Laser alignment of 2,5-dimethylfuran at 30 GW/cm²

Treat 2,5-dimethylfuran (SMILES Cc1ccc(C)o1) as a rigid rotor with polarizabilities 14.19, 11.57 and 7.8 Å³ along its principal axes of inertia a, b and c (B3LYP/def2-SVPD), in a linearly polarized, nonresonant laser. With no angular momentum about the polarization, a state is a function of the polarization's direction n = (x, y, z) in that frame. In GHz, with L = −i n×∇ on the unit sphere, rounded rotational constants, a coupling of 0.3163 per Å³·GW/cm² and an isotropic shift dropped,

H = 6.14 L_x² + 2.12 L_y² + 1.61 L_z² − 60.6x² − 35.8y².

Ignoring nuclear spin, bound the ground level E, the distance δ to the lowest level that is odd under n → −n, and the alignment ⟨x²⟩. All claims are about this model, not about experiment.

Bounds, including derived ones, are rounded outwards (lower ones down, upper ones up). Percentages come from the printed numbers.

Write X = x², Y = y² and Z = z², so that X + Y + Z = 1. Since ‖(iL_x − w·yz)ψ‖² ≥ 0, L_x² ≥ w(Z − Y) − w²YZ for any real w, and cyclically for the other axes. The choices w = (−1.03, 4.59, −3.56) give

6.14 L_x² ≥ −6.3242(Z − Y) − 6.513926YZ,
2.12 L_y² ≥ 9.7308(X − Z) − 44.664372ZX,
1.61 L_z² ≥ −5.7316(Y − X) − 20.404496XY,

so H ≥ U ≈ −45.138X − 35.207Y − 16.055Z − 6.514YZ − 44.664ZX − 20.404XY. A quadratic on a triangle is lowest at a corner, or at a stationary point of an edge or of the inside. The corners give −45.138, −35.207 and −16.055, and the stationary points −46.497 at (0.826, 0, 0.174), −46.482 at (0.743, 0.257, 0) and −46.511 at (0.789, 0.107, 0.104). Hence E ≥ −46.52, where the potential alone gives −60.6.

The table shows what each square is worth, with the other w's optimized again. If the w's add to zero, U is the local energy of the exponential of a quadratic form, as in Barta's method. Slack is the distance to the best upper bound below, −44.949180047, relative to the zero-point energy 15.7.

choice | bound | slack
all three free | −46.52 | 10%
sum zero: (−1.03, 4.6, −3.57) | −46.52 | 10%
without 6.14 L_x² | −46.82 | 12%
without 2.12 L_y² | −52.64 | 49%
without 1.61 L_z² | −49.59 | 30%

Here the third free parameter gains almost nothing over Barta's form.

From above, |x|³ has ⟨x²⟩ = 7/9 and energy 3.73·9/5 − 60.6·7/9 − 35.8/9, so E ≤ −44.39, too high by 3.6% of the zero-point energy. To converge, keep the spherical harmonics of one parity up to degree J (Ritz's upper bound), and among the rest replace the potential by −60.6. That lowers H and leaves only degree J + 2 coupled, while higher degrees lie above 1.61(J + 4)(J + 5) − 60.6.

J (even, odd) | E | odd level | δ | time
0, 1 | [−57, −32] | [−51, −39] | [−19, 18] | 10 ms
2, 3 | [−46.3, −43.5] | [−45.04, −44.53] | [−1.6, 1.8] | 10 ms
4, 5 | [−44.968, −44.899] | [−44.8528, −44.8448] | [0.046, 0.124] | 10 ms
6, 7 | [−44.94930, −44.94860] | [−44.851069, −44.851016] | [0.09753, 0.09829] | 20 ms
8, 9 | [−44.9491805, −44.9491773] | [−44.85106164, −44.85106146] | [0.0981156, 0.0981191] | 30 ms
10, 11 | [−44.949180056, −44.949180047] | [−44.851061616, −44.851061614] | [0.0981184, 0.0981185] | 40 ms

This passes the three squares at J = 2. Without the laser δ would be 3.73, so it is now 0.026 of that. E is concave in the coefficient 60.6 of −x², with slope −⟨x²⟩. It is at least −44.484 at 60 and −45.4157 at 61.2, and at most −44.9491 midway. So (−44.484 + 44.9491)/0.6 ≤ ⟨x²⟩ ≤ (−44.9491 + 45.4157)/0.6, and the a axis of 2,5-dimethylfuran has 0.7751 ≤ ⟨x²⟩ ≤ 0.7777. The last Ritz state has means (0.776, 0.125, 0.099) for (X, Y, Z), uncertified.

Gaps and ratios use the printed bounds unless stated. Intermediate decimals and uncertified values are each rounded from full precision.